Intensity-dependent Rabi model: can a converged truncation be trusted?

A doublet (σz = ±1, σ₊ = σ₋† = |↑⟩⟨↓|) couples to an untruncated oscillator a. In units of a's quantum,
H = a†a + 2.5σz + 0.52(a√(a†a) + √(a†a)a†)(σ₊ + σ₋).
Among the states that H connects to |0,↓⟩ (no quanta), the lowest level seems to settle when a few are kept. Is that plateau the sector's ground energy?

Bounds are rounded outwards (lower ones down, upper ones up).

a√(a†a)σ₊ annihilates |0,↓⟩, and √(a†a)a†σ₊ and √(a†a)a†σ₋ alternately generate |0,↓⟩, |1,↑⟩, |2,↓⟩, |3,↑⟩, |4,↓⟩, …. In this chain d(n) = ⟨n|H|n⟩ and β(n) = ⟨n−1|H|n⟩², counting sites from 0.
|2j,↓⟩: d(2j) = 2j − 2.5, β(2j) = 0.2704(2j)².
|2j+1,↑⟩: d(2j+1) = (2j+1) + 2.5 = 2j + 3.5, β(2j+1) = 0.2704(2j+1)².
Thus d = −2.5, 3.5, −0.5, 5.5, 1.5, 7.5, 3.5, 9.5, … and β = 0, 0.2704, 1.0816, 2.4336, 4.3264, 6.76, 9.7344, 13.2496, ….

Cut after sites 1, 2, 3, 4, 6 and 8, the chain gives the upper bounds −2.5447331, −2.5489757, −2.5497897, −2.5499425, −2.5499894 and −2.5499930.

Further along, a flat wave of alternating sign has about this energy:
n | (d(n) + d(n+1))/2 | β(n+1) | β(n+2) | mean d minus both √β
2 | 2.5 | 2.4336 | 4.3264 | −1.14
4 | 4.5 | 6.76 | 9.7344 | −1.22
10 | 10.5 | 32.7184 | 38.9376 | −1.46
20 | 20.5 | 119.2464 | 130.8736 | −1.86
40 | 40.5 | 454.5424 | 476.9856 | −2.66
100 | 100.5 | 2758.3504 | 2813.2416 | −5.06
200 | 200.5 | 10924.4304 | 11033.4016 | −9.06
400 | 400.5 | 43480.5904 | 43697.7216 | −17.1

Far out, d grows as 2j and √β as 1.04j. Put the amplitudes 1, −1, … on the 40 sites from n = 2j, which have 39 links between them. The energy is (Σd − 2Σ√β)/40:
j | Σd | Σ√β ≥ | energy ≤
10 | 1580 | 811.2 | −1.0
50 | 4780 | 2433.6 | −2.1
100 | 8780 | 4461.6 | −3.5
200 | 16780 | 8517.6 | −6.3
1000 | 80780 | 40965.6 | −28.7
Its leading term is (2 − 78·1.04/40)j ≈ −0.0280j, which tends to −∞. So H has no lower bound in this sector, and −2.5499930 is not a ground-state energy.

Longer cuts give −2.5499934 after site 60, −3.6 after site 100 and −7 after site 200.